Size consistency of a 2-RDM bound: 5 electrons in 4 orbitals of the radical C#[Si] with its Si–C–H angle at 180°, far from 4 electrons in 4 orbitals of Ti(CN)O⁻ with its Ti–O bond stretched to 3.30 Å

A. The radical CHSi (SMILES C#[Si]), with its Si–C–H angle set to 180°. It lies in the xy plane. Bond lengths in Å: C–Si 1.72. We keep 5 electrons in 4 localized ROHF/6-31G orbitals of the doublet, and freeze the other 16. Filled in the mean field: 1 = s(Si), 2 = πz(C–Si). Half filled: 3 = π(C–Si). Empty: 4 = πz*(C–Si).

B. Ti(CN)O⁻, linear at the metal, with its Ti–O bond stretched from 1.64 to 3.30 Å. It lies along z. We keep 4 electrons in 4 localized ROHF/def2-SVP orbitals of the triplet, and freeze the other 40. Filled in the mean field: 5 = σ(Ti–O). Half filled: 6 = dδ(Ti), 7 = dz²(Ti). Empty: 8 = σ*(Ti–O).

H = Σ h_pq E_pq + ½ Σ (pq|rs)(E_pq E_rs − δ_qr E_ps), where E_pq = a_p†a_q + b_p†b_q, and a and b annihilate up and down electrons. Our bounds are for this finite model, defined by these rounded integrals, with h_pq = h_qp, (pq|rs) = (qp|rs) = (rs|pq) and all others zero. All energies are in millihartree.
h11 = −1655, h22 = −1583, h33 = −1598, h44 = −1406, h55 = −845, h66 = −1358, h77 = −1269, h88 = −610, h24 = −49, h57 = 60, h58 = −60, h78 = −115
(11|11) = 439, (11|22) = 268, (11|33) = 247, (11|44) = 316, (22|22) = 383, (22|33) = 372, (22|44) = 361, (33|33) = 442, (33|44) = 346, (44|44) = 369, (55|55) = 241, (55|66) = 267, (55|77) = 269, (55|88) = 270, (66|66) = 674, (66|77) = 565, (66|88) = 219, (77|77) = 570, (77|88) = 241, (88|88) = 517
(12|12) = 24, (13|13) = 13, (14|14) = 51, (23|23) = 17, (24|24) = 112, (34|34) = 11, (56|56) = 6, (57|57) = 21, (58|58) = 81, (67|67) = 27, (68|68) = 3, (78|78) = 36
(11|24) = −71, (22|24) = 71, (33|24) = 92, (44|24) = 36, (55|57) = 11, (55|58) = −19, (55|78) = 3, (66|57) = −41, (66|58) = 45, (66|78) = 88, (77|57) = −30, (77|58) = 29, (77|78) = 87, (88|57) = 45, (88|58) = −148, (88|78) = −54
(12|14) = −34, (23|34) = 8, (56|67) = −5, (56|68) = 2, (57|58) = −25, (57|78) = −13, (58|78) = 38, (67|68) = 4

A and B are so far apart that they don't interact, but we treat them as one system, so N = 9. Does the error of a lower bound add over the two, and how cheaply can we bound the energy E of the lowest doublet to within 0.3, using no density matrix that covers a whole molecule? The variational 2-RDM (two-electron reduced density matrix) lower bound, or bootstrap, is a semidefinite program. Its unknowns are the one- and two-body moments (expectation values), and it minimizes ⟨H⟩ under conditions that the true state meets. The moments that it finds, the minimizer, need not be those of any state. They can be taken real, and averaged over spin rotations, the changes of orbitals' signs that leave H unchanged and a common phase of A's orbitals. For an open shell, averaging over rotations makes the program smaller but the bound weaker. We start with the sum rules ⟨N⟩ = 9, ⟨E_pq N⟩ = 9⟨E_pq⟩ and ⟨S²⟩ = ¾, and with ⟨O†O⟩ ≥ 0 for every O that removes two electrons (the P condition), adds two (Q) or moves one (G). At each step we try further conditions, going on to larger ones, up to a limit, if none gains much. We shortlist them by their results, and from that list keep the cheapest that meets the target, or else the cheapest that gains at least two thirds as much as the best.

For orbital 1, say, α1 = a1†a1, β1 = b1†b1, α1′ = 1 − α1, n1 = E11, m1 = 2 − n1, q1 = n1 − 1, S1 is its spin, and z1, s1 and d1 project on zero, single and double occupation. A configuration lists the number of electrons in each orbital. The upper bound comes from a trial state, here the lowest doublet eigenvector, at −7566.126. Its main configurations, with their weights rounded down, are 22102110 86.0%, 20122110 5.1%, 22100112 3.0%, 22101111 2.6%, 22100121 0.84%, 21112110 0.71%. Numbers are computed in floating point unless they are called proved. Proved bounds are rounded outwards. Unproved energies and gains can be off by 1 in their last digit, as we round them so that they add up. Working uses the printed numbers, an expectation value given without working uses the unrounded moments, and a 0 may be a small number rounded.

The best way to share the electrons is A with 5 electrons and spin ½, at −5050.914, and B with 4 electrons and spin 1, at −2515.212. On each alone, P, Q and G leave gaps of 1.673 and 1.083, which add up to 2.756. H has no terms that link A and B, so equally good minimizers can differ in the moments that do, and a difference or violation there may cost no energy.

Step 1. P, Q and G give −7584.012, which leaves a gap of 17.886. We show a few of the moments, rounded, in units of 10⁻³. We mostly pick ones that differ a lot from the trial state's, or that a test below depends on.
moment | meaning | trial state | minimizer
q3 | excess electrons in π(C–Si) of A | 0 | 320
s3 | π(C–Si) of A singly occupied | 1000 | 676
m2n4 | holes in πz(C–Si) of A times electrons in πz*(C–Si) of A | 231 | 282
m2q3 | holes in πz(C–Si) of A times excess electrons in π(C–Si) of A | 0 | 218
S3·S7 | spin correlation of π(C–Si) of A and dz²(Ti) of B | −482 | −273
E42 | an electron from πz(C–Si) of A to πz*(C–Si) of A | −36 | −105
E87 | an electron from dz²(Ti) of B to σ*(Ti–O) of B | −66 | −98
Against the trial state, the minimizer changes the terms of H that move no electrons by −1.23. Among the others, it saves most on moving an electron from dz²(Ti) of B to σ*(Ti–O) of B (−10.35), then an electron from πz(C–Si) of A to πz*(C–Si) of A (−8.25).

From the trial state to the minimizer, A's mean number of electrons goes 5.0000 → 5.2326, its variance 0.0000 → 0.0078 and its squared spin 0.7500 → 0.5688. A's energy changes by −20.787, and B's by +2.901.

To find the numbered tests, we scan thousands of simple inequalities at the minimizer, and pick a few that it breaks, favouring short ones with a large estimated gain.

Erdahl's T1 condition is ⟨O†O + OO†⟩ ≥ 0 for any sum O of products of three annihilators. The three-body terms cancel.
(1) This tests the spins and occupations of πz(C–Si) of A, π(C–Si) of A and πz*(C–Si) of A with the T1 operators u = a2b3a4 and v = b2a3a4, writing (u,v) for ⟨u†v + vu†⟩.
(u,u) = ⟨α2β3α4 + α2′β3′α4′⟩ = ⟨¼ m2 + ¼ n4 − ¼ m2q3 − ¼ m2n4 + ¼ q3n4 − ⅓ S2·S3 + ⅓ S2·S4 − ⅓ S3·S4⟩ = ¼(234) + ¼(154) − ¼(218) − ¼(282) + ¼(12) − ⅓(−2) + ⅓(−5) − ⅓(20) ≈ −33, which is already impossible
(v,v) = ⟨β2α3α4 + β2′α3′α4′⟩ = ⟨¼ m2 + ¼ n4 − ¼ m2q3 − ¼ m2n4 + ¼ q3n4 − ⅓ S2·S3 − ⅓ S2·S4 + ⅓ S3·S4⟩ = ¼(234) + ¼(154) − ¼(218) − ¼(282) + ¼(12) − ⅓(−2) − ⅓(−5) + ⅓(20) = −16, which is already impossible
(u,v) = ⟨−a2†b3†b2a3⟩ = ⟨⅔ S2·S3⟩ = ⅔(−2) ≈ −1.3
For O = 2u + v, (O,O) = 4(−33) + (−16) + 4(−1.3) ≈ −153, which is impossible. The trial state gives 21.2.

(2) An odd number of electrons in πz(C–Si) of A and πz*(C–Si) of A leaves a net spin. With Y = m2 − 2 q3 − n4 + 1 and T = S2 + S4, Y + 2Tz is odd, so its square is at least 1, and averaging over rotations gives 3Y² + 4T² ≥ 3.
⟨Y²⟩ = ⟨5 + 3 m2 − 4 q3 − n4 + 2 z2 − 4 s3 + 2 d4 − 4 m2q3 − 2 m2n4 + 4 q3n4⟩ = 5000 + 3(234) − 4(320) − 154 + 2(100) − 4(676) + 2(70) − 4(218) − 2(282) + 4(12) = 516
⟨T²⟩ = ⟨¾ s2 + ¾ s4 + 2 S2·S4⟩ = ¾(34) + ¾(14) + 2(−5) = 26
⟨3Y² + 4T² − 3⟩ = 3(516) + 4(26) − 3000 = −1348, which is impossible. The trial state gives 52.

(3) X = q3 + n4 − m2, the electrons in πz(C–Si) of A, π(C–Si) of A and πz*(C–Si) of A less 3, takes integer values, so X² ≥ X.
⟨X⟩ = ⟨q3 + n4 − m2⟩ = 320 + 154 − 234 = 240
⟨X²⟩ = ⟨1 + m2 + n4 + 2 z2 − s3 + 2 d4 − 2 m2q3 − 2 m2n4 + 2 q3n4⟩ = 1000 + 234 + 154 + 2(100) − 676 + 2(70) − 2(218) − 2(282) + 2(12) = 76
⟨½X(X − 1)⟩ = ½(76) − ½(240) = −82, which is impossible. The trial state gives 2.4.

T2 is like T1, but for products of a creator followed by two annihilators. Braces limit O to some orbitals. Three sets in braces give the orbitals for each of O's three factors. Doublet or quartet limits O to that spin. We can ask that a few orbitals have a positive reduced density matrix, with only the electron numbers and spins that the other orbitals can complete. Its higher moments are new unknowns, shared with any other condition on those orbitals. A triangle inequality says that the probabilities of an occupation pattern on three spin orbitals and of its opposite have a nonnegative sum.
A condition's cost is its number of Lagrange multipliers: one for an equation or inequality, and r(r + 1)/2 for each spin block with r rows, which makes 6304 for P, Q and G. Its least eigenvalue is that of its matrix at the current minimizer, in the moments' units, with a row for each distinct product of operators. Its gain is the rise in the bound when we add it and solve again. A density matrix has a row for each allowed state. Higher moments are chosen to make the least eigenvalue as large as possible, even where kept conditions share them.
We usually include T1 or T2 on one whole molecule, drawn at random. To search for good orbitals for another condition, we estimate the gains of many choices, solve with up to three of the most promising, and list the best. Other candidates may just take the orbitals of a numbered test. In all we solve with 16 conditions, and list 12. From a long list like this one we also drop some at random, but never the best of all.
condition | cost | least eigenvalue | gain
(2) alone | 1 | – | 9.933
(1) alone | 1 | – | 2.608
(3) alone | 1 | – | 11.047
(1) with any coefficients | 3 | −33 | 4.334
(3) for every choice of orbitals | 56 | – | 11.047
(2) for every choice of orbitals | 168 | – | 10.324
density matrices of {2,3,4} and {5,7,8} | 210 | −3.7 | 16.499
quartet T2 on {5,8}†{4,6,7,8}{5,6,7,8} | 210 | −29 | 0.473
quartet T1 on {2,3,4,5,6,7,8} | 630 | −29 | 1.693
T1 on {2,3,4,5,7} | 875 | −58 | 7.230
all triangle inequalities | 1120 | −33 | 5.339
T2 on {5,6,7,8} | 2380 | −55 | 1.953
We keep (3) alone, and the gap falls to 6.839.

Step 2. The unit is now 10⁻⁴.
moment | meaning | trial state | minimizer
q3 | excess electrons in π(C–Si) of A | 0 | 1243
s3 | π(C–Si) of A singly occupied | 10000 | 8746
m2q3 | holes in πz(C–Si) of A times excess electrons in π(C–Si) of A | 0 | 1086
m5q7 | holes in σ(Ti–O) of B times excess electrons in dz²(Ti) of B | 128 | 517
E42 | an electron from πz(C–Si) of A to πz*(C–Si) of A | −355 | −442

A's mean number of electrons goes 5.0000 → 5.0676, its variance 0.0000 → 0.0083 and its squared spin 0.7500 → 0.6470. A's energy changes by −5.468, and B's by −1.371.

(4) X = m5 − q6 − q7 − n8, or 4 less the electrons in molecule B, takes integer values, so X² ≥ X.
⟨X⟩ = ⟨m5 − q6 − q7 − n8⟩ = 1581 − (−31) − (−241) − 1176 = 677
⟨X²⟩ = ⟨2 + m5 + n8 + 2 z5 − s6 − s7 + 2 d8 − 2 m5q6 − 2 m5q7 − 2 m5n8 + 2 q6q7 + 2 q6n8 + 2 q7n8⟩ = 20000 + 1581 + 1176 + 2(549) − 9929 − 9496 + 2(392) − 2(−16) − 2(517) − 2(2020) + 2(−91) + 2(71) + 2(0) = 132
⟨½X(X − 1)⟩ = ½(132) − ½(677) = −272.5, which is impossible. The trial state gives 0.

(5) An odd number of electrons in molecule A leaves a net spin. With Y = m1 + m2 − q3 − n4 and T = S1 + S2 − S3 − S4, Y + 2Tz is odd, so 3Y² + 4T² ≥ 3.
⟨Y²⟩ = ⟨1 + m1 + m2 + n4 + 2 z1 + 2 z2 − s3 + 2 d4 + 2 m1m2 − 2 m1q3 − 2 m1n4 − 2 m2q3 − 2 m2n4 + 2 q3n4⟩ = 129
⟨T²⟩ = ⟨¾ s1 + ¾ s2 + ¾ s3 + ¾ s4 + 2 S1·S2 − 2 S1·S3 − 2 S1·S4 − 2 S2·S3 − 2 S2·S4 + 2 S3·S4⟩ = 6753
⟨3Y² + 4T² − 3⟩ = 3(129) + 4(6753) − 30000 = −2601, which is impossible. The trial state gives 18.2.

(6) This tests the amplitude for moving an electron from πz(C–Si) of A to πz*(C–Si) of A with the T1 operators u = a2b3a4, v = b2a3a4 and w = a3a4b4.
(u,u) = ⟨α2β3α4 + α2′β3′α4′⟩ = ⟨¼ m2 + ¼ n4 − ¼ m2q3 − ¼ m2n4 + ¼ q3n4 − ⅓ S2·S3 + ⅓ S2·S4 − ⅓ S3·S4⟩ = −4, which is already impossible
(v,v) = ⟨β2α3α4 + β2′α3′α4′⟩ = ⟨¼ m2 + ¼ n4 − ¼ m2q3 − ¼ m2n4 + ¼ q3n4 − ⅓ S2·S3 − ⅓ S2·S4 + ⅓ S3·S4⟩ = −8, which is already impossible
(w,w) = ⟨α3α4β4 + α3′α4′β4′⟩ = ⟨½ − ½ q3 − ½ n4 + d4 + ½ q3n4⟩ = 4641
(u,v) = ⟨−a2†b3†b2a3⟩ = ⟨⅔ S2·S3⟩ = −38
(u,w) = ⟨−a3†b4†b3a2⟩ = ⟨−⅙ E42 − ⅙ E42q3 − ⅓ E32E43⟩ = 626
(v,w) = ⟨−b4†b2 + b4†b2α3 + b4†b2α4⟩ = ⟨−⅙ E42 + ½ E42n4 + ⅓ E42q3 + ⅙ E32E43⟩ = −190
For O = 11u + 3v − w, (O,O) = 121(−4) + 9(−8) + 4641 + 66(−38) − 22(626) − 6(−190) = −11055, which is impossible. The trial state gives 3008. Mixing in 11055/14063 ≈ 79% of the trial state would repair it, so alone it can close at most that much of the gap.

The Brillouin conditions are ⟨[H, E_pq]⟩ = 0, which holds in any eigenstate.
We solve with 16 conditions, and list 12.
condition | cost | least eigenvalue | gain
(5) alone | 1 | – | 0.866
(4) alone | 1 | – | 3.125
(6) alone | 1 | – | 0.565
Brillouin conditions | 28 | – | 0.000
density matrices of {1,2,4} and {2,3,4} | 210 | −19 | 4.692
density matrices of {2,3,4} and {5,7,8} | 210 | −19 | 5.452
quartet T2 on {3,4}†{1,3,4,7}{2,3,4,7} | 210 | −89 | 0.595
T2 on {2,3,4} | 423 | −232 | 1.532
quartet T1 on {1,2,4,5,6,7,8} | 630 | −192 | 0.474
T1 on {1,2,3,4,6} | 875 | −180 | 1.854
all triangle inequalities | 1120 | −192 | 0.680
T2 on {5,6,7,8} | 2380 | −509 | 1.071
We keep the density matrices of {2,3,4} and {5,7,8}, and the gap falls to 1.387.

Step 3.
moment | meaning | trial state | minimizer
s3 | π(C–Si) of A singly occupied | 10000 | 9566
m5q6 | holes in σ(Ti–O) of B times excess electrons in dδ(Ti) of B | 0 | 137
q6n8 | excess electrons in dδ(Ti) of B times electrons in σ*(Ti–O) of B | 0 | 115
S3·S7 | spin correlation of π(C–Si) of A and dz²(Ti) of B | −4817 | −4085
E42 | an electron from πz(C–Si) of A to πz*(C–Si) of A | −355 | −424

A's mean number of electrons goes 5.0000 → 5.0267, its variance 0.0000 → 0.0060 and its squared spin 0.7500 → 0.7233. A's energy changes by −1.010, and B's by −0.377.

(7) An orbital that is empty or doubly occupied acts as a spin ½ (Anderson's pseudospin), which adding a pair flips. W = ¼[(n6 − 1)(n8 − 1) + (E68² + E86²)] is a product of the pseudospins of dδ(Ti) of B and σ*(Ti–O) of B. It is ¼ or −¾ if neither is singly occupied, and otherwise 0. So W ≤ ¼(1 − s6).
⟨¼(1 − s6) − W⟩ = ⟨¼ + ¼ q6 − ¼ s6 − ¼ q6n8 − ½ E86²⟩ = 2500 + ¼(−74) − ¼(9921) − ¼(115) − ½(−2) = −26.5, which is impossible. The trial state gives 0.

(8) This tests the amplitude for moving an electron from σ(Ti–O) of B to σ*(Ti–O) of B with the T1 operators u = a5a6b7, v = a5b6a7, w = a6a7b8 and x = b6a7a8.
(u,u) = ⟨α5α6β7 + α5′α6′β7′⟩ = ⟨¼ + ¼ q6 + ¼ q7 − ¼ m5q6 − ¼ m5q7 + ¼ q6q7 + ⅓ S5·S6 − ⅓ S5·S7 − ⅓ S6·S7⟩ = 1678
(v,v) = ⟨α5β6α7 + α5′β6′α7′⟩ = ⟨¼ + ¼ q6 + ¼ q7 − ¼ m5q6 − ¼ m5q7 + ¼ q6q7 − ⅓ S5·S6 + ⅓ S5·S7 − ⅓ S6·S7⟩ = 1462
(w,w) = ⟨α6α7β8 + α6′α7′β8′⟩ = ⟨¼ − ¼ q6 − ¼ q7 + ¼ q6q7 + ¼ q6n8 + ¼ q7n8 + ⅓ S6·S7 − ⅓ S6·S8 − ⅓ S7·S8⟩ = 3263
(x,x) = ⟨β6α7α8 + β6′α7′α8′⟩ = ⟨¼ − ¼ q6 − ¼ q7 + ¼ q6q7 + ¼ q6n8 + ¼ q7n8 − ⅓ S6·S7 − ⅓ S6·S8 + ⅓ S7·S8⟩ = 1690
(u,v) = ⟨−a6†b7†b6a7⟩ = ⟨⅔ S6·S7⟩ = 1614
(u,w) = ⟨−a7†b8†b7a5⟩ = ⟨−⅙ E85 − ⅙ E85q7 − ⅓ E75E87⟩ = −457
(u,x) = 0
(v,w) = ⟨−a6†b8†b6a5⟩ = ⟨−⅙ E85 − ⅙ E85q6 − ⅓ E65E86⟩ = −1
(v,x) = ⟨−a8†a5 + a8†a5β6 + a8†a5α7⟩ = ⟨⅓ E85q6 + ⅙ E85q7 + ⅙ E65E86 − ⅙ E75E87⟩ = −229
(w,x) = ⟨−a6†b8†b6a8⟩ = ⟨⅔ S6·S8⟩ = 118
For O = 9u − 9v + w − x, (O,O) = 81(1678) + 81(1462) + 3263 + 1690 − 162(1614) + 18(−457) − 18(0) − 18(−1) + 18(−229) − 2(118) = −14741, which is impossible. The trial state gives 4117. So alone it can close at most 14741/18858 ≈ 78% of the gap.

We solve with 15 conditions, and list 12.
condition | cost | least eigenvalue | gain
(7) alone | 1 | – | 0.067
(8) alone | 1 | – | 0.186
density matrix of {6,8} | 15 | −37 | 0.077
Brillouin conditions | 28 | – | 0.000
quartet T2 on {2,4}†{2,6,7}{4,6,7} | 78 | −89 | 0.000
density matrices of {1,2,4} and {2,3,4} | 210 | −0.79 | 0.248
T1 on {5,6,7,8} | 220 | −216 | 0.795
density matrices of {1,6,8}, {2,6,8}, {5,6,8} and {6,7,8} | 420 | −16 | 0.740
T2 on {6,7,8} | 423 | −135 | 0.148
quartet T1 on {2,3,4,5,6,7,8} | 630 | −85 | 0.000
T1 on {2,5,6,7,8} | 875 | −216 | 0.800
T2 on {5,6,7,8} | 2380 | −299 | 0.576
We keep T1 on {5,6,7,8}, and the gap falls to 0.592.

Step 4.
moment | meaning | trial state | minimizer
q3 | excess electrons in π(C–Si) of A | 0 | 209
s3 | π(C–Si) of A singly occupied | 10000 | 9744
q6q7 | excess electrons in dδ(Ti) of B times excess electrons in dz²(Ti) of B | 0 | −48
S3·S7 | spin correlation of π(C–Si) of A and dz²(Ti) of B | −4817 | −4192
E42 | an electron from πz(C–Si) of A to πz*(C–Si) of A | −355 | −396
Against the trial state, the minimizer changes the terms of H that move no electrons by +0.88. Among the others, it saves most on moving an electron from πz(C–Si) of A to πz*(C–Si) of A (−1.32), then a pair from s(Si) of A to πz*(C–Si) of A (−1.15).

A's mean number of electrons goes 5.0000 → 5.0163, its variance 0.0000 → 0.0033 and its squared spin 0.7500 → 0.7310. A's energy changes by −0.804, and B's by +0.212.

(9) An odd number of electrons in s(Si) of A and πz*(C–Si) of A leaves a net spin. With Y = m1 − 2 q3 − n4 + 1 and T = S1 + S4, Y + 2Tz is odd, so 3Y² + 4T² ≥ 3.
⟨Y²⟩ = ⟨5 + 3 m1 − 4 q3 − n4 + 2 z1 − 4 s3 + 2 d4 − 4 m1q3 − 2 m1n4 + 4 q3n4⟩ = 50000 + 3(95) − 4(209) − 1267 + 2(46) − 4(9744) + 2(587) − 4(95) − 2(175) + 4(−11) = 9698
⟨T²⟩ = ⟨¾ s1 + ¾ s4 + 2 S1·S4⟩ = ¾(3) + ¾(93) + 2(0) = 72
⟨3Y² + 4T² − 3⟩ = 3(9698) + 4(72) − 30000 = −618, which is impossible. The trial state gives 0.

(10) X = m5 − 2 q6 − q7 − n8 takes integer values, so X² ≥ X.
⟨X⟩ = ⟨m5 − 2 q6 − q7 − n8⟩ = 1230 − 2(−48) − (−40) − 1155 = 211
⟨X²⟩ = ⟨5 + m5 + n8 + 2 z5 − 4 s6 − s7 + 2 d8 − 4 m5q6 − 2 m5q7 − 2 m5n8 + 4 q6q7 + 4 q6n8 + 2 q7n8⟩ = 50000 + 1230 + 1155 + 2(423) − 4(9952) − 9782 + 2(381) − 4(0) − 2(121) − 2(1882) + 4(−48) + 4(−16) + 2(−44) = 53
⟨½X(X − 1)⟩ = ½(53) − ½(211) = −79, which is impossible. The trial state gives 0.

We solve with 15 conditions, and list 11.
condition | cost | least eigenvalue | gain
(9) alone | 1 | – | 0.157
(10) alone | 1 | – | 0.163
Brillouin conditions | 28 | – | 0.000
(9) for every choice of orbitals | 168 | – | 0.157
quartet T2 on {2,4}†{2,4,6,7}{3,4,6,7} | 210 | −82 | 0.000
density matrices of {1,2,4}, {1,2,6}, {1,6,7} and {2,4,7} | 420 | −5.1 | 0.237
T2 on {1,2,4} | 423 | −10 | 0.023
quartet T1 on {2,3,4,5,6,7,8} | 630 | −71 | 0.000
T1 on {1,2,3,4,6} | 875 | −71 | 0.096
T1 on {2,5,6,7,8} | 875 | −9.9 | 0.005
T2 on {1,2,3,4} | 2380 | −12 | 0.039
The last addition has cut the gain of T1 on {2,5,6,7,8} from 0.800 to 0.005. We keep (10) alone, and the gap falls to 0.429.

Step 5.
moment | meaning | trial state | minimizer
m1n4 | holes in s(Si) of A times electrons in πz*(C–Si) of A | 96 | 149
m1q3 | holes in s(Si) of A times excess electrons in π(C–Si) of A | 0 | 80
S2·S6 | spin correlation of πz(C–Si) of A and dδ(Ti) of B | −38 | −204
S3·S7 | spin correlation of π(C–Si) of A and dz²(Ti) of B | −4817 | −4176
E42 | an electron from πz(C–Si) of A to πz*(C–Si) of A | −355 | −381

A's mean number of electrons goes 5.0000 → 5.0109, its variance 0.0000 → 0.0020 and its squared spin 0.7500 → 0.7384. A's energy changes by −0.661, and B's by +0.232.

(11) This tests the amplitude for moving a pair from πz(C–Si) of A to πz*(C–Si) of A with the T1 operators u = a1a4b4, v = a1a2b2 and w = a1a3b3.
(u,u) = ⟨α1α4β4 + α1′α4′β4′⟩ = ⟨½ m1 + d4 − ½ m1n4⟩ = ½(80) + 581 − ½(149) = 546.5
(v,v) = ⟨α1α2β2 + α1′α2′β2′⟩ = ⟨1 − ½ m1 − m2 + z2 + ½ m1m2⟩ = 10000 − ½(80) − 1215 + 562 + ½(33) = 9323.5
(w,w) = ⟨α1α3β3 + α1′α3′β3′⟩ = ⟨½ + ½ q3 − ½ s3 − ½ m1q3⟩ = 5000 + ½(151) − ½(9845) − ½(80) = 113
(u,v) = ⟨a4†b4†b2a2⟩ = ⟨½ E42²⟩ = ½(−4544) = −2272
(u,w) = ⟨a4†b4†b3a3⟩ = ⟨½ E43²⟩ = ½(−32) = −16
(v,w) = ⟨a3†b3†b2a2⟩ = ⟨½ E32²⟩ = ½(7) = 3.5
For O = 8u + 2v + w, (O,O) = 64(546.5) + 4(9323.5) + 113 + 32(−2272) + 16(−16) + 4(3.5) = −563, which is impossible. The trial state gives 17.

(12) An odd number of electrons in molecule A leaves a net spin. With Y = m1 + m2 − q3 − n4 and T = S1 − S2 − S3 − S4, Y + 2Tz is odd, so 3Y² + 4T² ≥ 3.
⟨Y²⟩ = ⟨1 + m1 + m2 + n4 + 2 z1 + 2 z2 − s3 + 2 d4 + 2 m1m2 − 2 m1q3 − 2 m1n4 − 2 m2q3 − 2 m2n4 + 2 q3n4⟩ = 10000 + 80 + 1215 + 1252 + 2(40) + 2(562) − 9845 + 2(581) + 2(33) − 2(80) − 2(149) − 2(40) − 2(2306) + 2(19) = 22
⟨T²⟩ = ⟨¾ s1 + ¾ s2 + ¾ s3 + ¾ s4 − 2 S1·S2 − 2 S1·S3 − 2 S1·S4 + 2 S2·S3 + 2 S2·S4 + 2 S3·S4⟩ = ¾(0) + ¾(91) + ¾(9845) + ¾(91) − 2(0) − 2(0) − 2(0) + 2(−11) + 2(3) + 2(−60) ≈ 7384
⟨3Y² + 4T² − 3⟩ = 3(22) + 4(7384) − 30000 = −398, which is impossible. The trial state gives 0.

We solve with 14 conditions, and list 10.
condition | cost | least eigenvalue | gain
(11) alone | 1 | – | 0.059
(12) alone | 1 | – | 0.134
(11) with any coefficients | 6 | −9.0 | 0.073
quartet T2 on {2,4,5,7}†{2,6}{4,6} | 78 | −92 | 0.000
quartet T1 on {2,3,4,6,7,8} | 210 | −77 | 0.000
density matrices of {1,2,4}, {1,2,6}, {1,6,7} and {2,4,7} | 420 | −5.7 | 0.245
density matrices of {1,2,4}, {1,3,4}, {3,5,7} and {3,5,8} | 420 | −4.8 | 0.375
T2 on {1,2,4} | 423 | −10 | 0.059
T1 on {1,2,3,4,8} | 875 | −74 | 0.129
all triangle inequalities | 1120 | −91 | 0.002
The last addition has raised the gain of T2 on {1,2,4} from 0.023 to 0.059. We keep (12) alone, and the gap falls to 0.295.

In place of our additions, the density matrices of {1,2,3,4} and {5,6,7,8} would treat each molecule exactly, cost 1888 and leave 0.000. Since H conserves A's number of electrons, we could also fix it with further sum rules, and take the least of the bounds for all possible numbers. For those nearest the trial state's, P, Q and G alone then give −7045.013 for 4, −7569.194 for 5 and −7446.533 for 6.

T2′ extends T2 by letting each of its two squares add its own single annihilators, on any of the same orbitals, to O.
Our five additions cost 433, and meet the target. Leaving out each addition in turn would lose 0.000, 3.856, 0.751, 0.186 and 0.134. So (3), the costliest that the target can spare, could now be dropped, which would save 1 and leave a gap of 0.295. For comparison, P, Q and G would leave 6.383 with all of T1 at a cost of 15792, or 13.429 with all of T2′ at a cost of 164856.

For the member of the multiplet with Sz = S, which S₊ annihilates, instead of the average over rotations, P, Q and G alone would cost 18200 and leave an energy gap of 16.652.

For the conditions that we kept, the Lagrange multipliers write H as a constant plus terms with nonnegative expectation values (a sum-of-squares certificate, too long to print). Rounding them and the trial state, checking in exact arithmetic and rounding the result outwards proves −7566.421 ≤ E ≤ −7566.125.
Evaluating the certificate in the trial state shows where the remaining gap is, rounded so as to add up: 0.066 in P, 0.026 in Q, 0.161 in G, 0.019 in the density matrices of {2,3,4} and {5,7,8} and 0.023 in T1 on {5,6,7,8}. The other conditions have under 0.001 each.